A band-filling lower bound for the Kondo lattice model on the square lattice at n = 3/5

Spin-½ electrons move on an infinite two-dimensional lattice. Each site i also has a localized spin ½, labelled i′. The bond vectors, in the lattice basis, are (1,0), (0,1). Each site has four bonds.

  H = −Σ_bonds t T_ij + Σ_sites J_K S_i·S_i′,

with T_ij = Σ_σ (c†_iσ c_jσ + h.c.), n_i = n_i↑ + n_i↓ and S_i the spin at i. Here t = 1 and J_K = 1. There are n = 3/5 electrons per site, and e is the ground-state energy per site. How well does Pauli's principle for composite fermions bound e?

Bounds are rounded outwards (lower ones down, upper ones up). Gaps and percentages come from the printed numbers.

All sites are equivalent, so a ground state averaged over lattice symmetries and spin rotations has ⟨n_iσ⟩ = 3/10. Let F_i = (S_i′·σ)c_i, with σ the Pauli matrices, and y = S_i·S_i′. Summed over spin, c†F = 2y and F†F = (3/4)n_i − 2y. The mean anticommutators are 1 for c and 3/4 − 2⟨y⟩ for F, with no cross term, and ⟨y⟩ ≥ −9/20 makes the latter at most 33/20. For any μ and λ, H − (μ − 3λ/4)N is a quadratic form in (c, F), and each level ε of the hopping matrix gives it the block [[ε − μ, 0.25 + λ/2], [0.25 + λ/2, λ]]. Since 0 ≤ A†A ≤ {A, A†} for any sum A of these operators, the matching block of occupations lies between 0 and diag(1, 33/20). Its least energy f is the sum of the negative eigenvalues of that diagonal matrix times the form's block. They solve E² − τE + D = 0, with τ the product's trace and D its determinant. With both spins,
  e ≥ 0.6μ − 0.45λ + 2 avg f(ε),
where avg is the mean over the levels.

The band is ε = −2 cos k₁ − 2 cos k₂. Let w sum the products of t over the walks of j steps from the origin to each site. By j:
    1: 1 on (−1,0), (0,−1), (0,1), (1,0). Σw² = 4.
    2: 4 on (0,0); 2 on (−1,−1), (−1,1), (1,−1), (1,1); 1 on (−2,0), (0,−2), (0,2), (2,0). Σw² = 36.
    3: 9 on (−1,0), (0,−1), (0,1), (1,0); 3 on (−2,−1), (−2,1), (−1,−2), (−1,2), (1,−2), (1,2), (2,−1), (2,1); 1 on (−3,0), (0,−3), (0,3), (3,0). Σw² = 400.
    4: 36 on (0,0); 24 on 4 sites; 16 on 4 sites; 6 on 4 sites; 4 on 8 sites; 1 on 4 sites. Σw² = 4900.
    5: 100 on 4 sites; 50 on 8 sites; 25 on 4 sites; 10 on 8 sites; 5 on 8 sites; 1 on 4 sites. Σw² = 63504.
    6: 400 on (0,0); 300 on 4 sites; 225 on 4 sites; 120 on 4 sites; 90 on 8 sites; 36 on 4 sites; 20 on 4 sites; 15 on 8 sites; 6 on 8 sites; 1 on 4 sites. Σw² = 853776.
The moment M_j = avg ε^j is (−1)^j w at the start, and M_2j = Σw². So M_2 = 4, M_4 = 36, M_6 = 400 and M_8 = 4900, and odd ones vanish.

A site's |t| add up to 4, so x = ε/4 lies in [−1, 1], and any polynomial p(x) ≤ f there gives a bound. It suffices that p ≤ 0, p ≤ τ and p² − τp + D ≥ 0, which exact root isolation confirms. The mean of x^j is M_j/4^j, shown rounded where it is long.
  μ = −1, λ = 0: τ = ε + 1, D = −0.103125, p = −1.719x² + 1.141x − 0.234, and −0.6 + 2(−0.234 − 1.719 × 0.25) gives e ≥ −1.9275.
  μ = −1.6, λ = 0: τ = ε + 1.6, D = −0.103125, p = −0.52x⁴ + 1.203x³ − 0.936x² + 0.309x − 0.076, and −0.96 + 2(−0.076 − 0.936 × 0.25 − 0.52 × 0.14063) gives e ≥ −1.7263.
  μ = −1.4, λ = 0: τ = ε + 1.4, D = −0.103125, p = 0.997x⁶ − 1.16x⁵ − 1.194x⁴ + 2.236x³ − 1.06x² + 0.234x − 0.073, and −0.84 + 2(−0.073 − 1.06 × 0.25 − 1.194 × 0.14063 + 0.997 × 25/256) gives e ≥ −1.6571.
For the last, with each entry rounded from its exact value:
ε | τ | D | roots | f | p
−4 | −2.600 | −0.103 | −2.639, 0.039 | −2.639 | −2.640
−3 | −1.600 | −0.103 | −1.662, 0.062 | −1.662 | −1.713
−2 | −0.600 | −0.103 | −0.739, 0.139 | −0.739 | −0.757
−1 | 0.400 | −0.103 | −0.178, 0.578 | −0.178 | −0.236
0 | 1.400 | −0.103 | −0.070, 1.470 | −0.070 | −0.073
1 | 2.400 | −0.103 | −0.042, 2.442 | −0.042 | −0.051
2 | 3.400 | −0.103 | −0.030, 3.430 | −0.030 | −0.037
3 | 4.400 | −0.103 | −0.023, 4.423 | −0.023 | −0.026
4 | 5.400 | −0.103 | −0.019, 5.419 | −0.019 | −0.020

Upper bounds come from trial states. Uncorrelated sites, filled at random so as to minimize just the on-site terms, have energy −0.45. A Fermi sea among frozen local spins (hardly any net spin) gives e ≤ −1.4521. Separate strips holding 4/5 of the bonds, in matrix-product states of bond dimension 50, give e ≤ −1.2842. A gap is the distance from a lower bound to −1.4521, relative to the energy −0.45 + 1.4521 = 1.0021 gained over the uncorrelated sites.

Higher degrees use longer walks:
highest degree allowed | μ | λ | lower bound | gap | seconds
2 | −1 | 0 | −1.9275 | 47% | 0.2
4 | −1.6 | 0 | −1.7263 | 27% | 0.1
6 | −1.4 | 0 | −1.6571 | 20% | 0.2
8 | −1.26 | 0.05 | −1.5889 | 14% | 0.2
12 | −1.21 | 0.06 | −1.5807 | 13% | 0.3
16 | −1.23 | 0.04 | −1.5779 | 13% | 0.3
24 | −1.21 | 0.05 | −1.5750 | 12% | 0.6

Bounding the two parts of H separately gives −1.4471 for the free band (at degree 24) and −0.45 for the on-site term, or −1.8971 together, a gap of 44%. The table's last row closes 72% of that. With λ = 0, which leaves out the identity for F†F, degree 24 gives −1.6078 in place of −1.5750.

Anderson's bound instead spreads one cell of H − μN over equivalent terms of an operator h on the sites 00 01 10 11, numbered from 1, and takes its lowest level over all particle numbers. Sites are named by position, so 10 is the site at (1,0). The best weights, at μ = −0.55, round to
  h = −2(T_12 + T_13 + T_24 + T_34)/4 + (S_1·S_1′ + S_2·S_2′ + S_3·S_3′ + S_4·S_4′)/4 + 0.55(n_1 + n_2 + n_3 + n_4)/4.
With 0, 1, 2, … electrons the lowest levels are about 0.00, −0.97, −1.753, −1.753, −1.734, −1.48, −1.20, −0.14, 1.10. The proved minimum gives e ≥ −1.7534 − 0.55 × 0.6 = −2.0834. A separate certificate, not shown, has less rounded coefficients, and its own minimum over all particle numbers gives −2.0833.
Below, J_K varies, and new upper bounds are from mean-field states or uncorrelated sites.
J_K | separate parts | degree 24 | cluster | upper bound
0.25 | −1.5596 | −1.4592 | −2.0144 | −1.4378
0.5 | −1.6721 | −1.4831 | −2.0328 | −1.4410
1 | −1.8971 | −1.5750 | −2.0833 | −1.4521
2 | −2.3471 | −1.8568 | −2.2512 | −1.4952
4 | −3.2471 | −2.5986 | −2.8471 | −1.8000
The cluster never beats the degree-24 bound here.

Result: −1.5750 ≤ e ≤ −1.4521, a gap of 12%. The lower bound comes from band filling at degree 24, by a separate certificate that is not shown.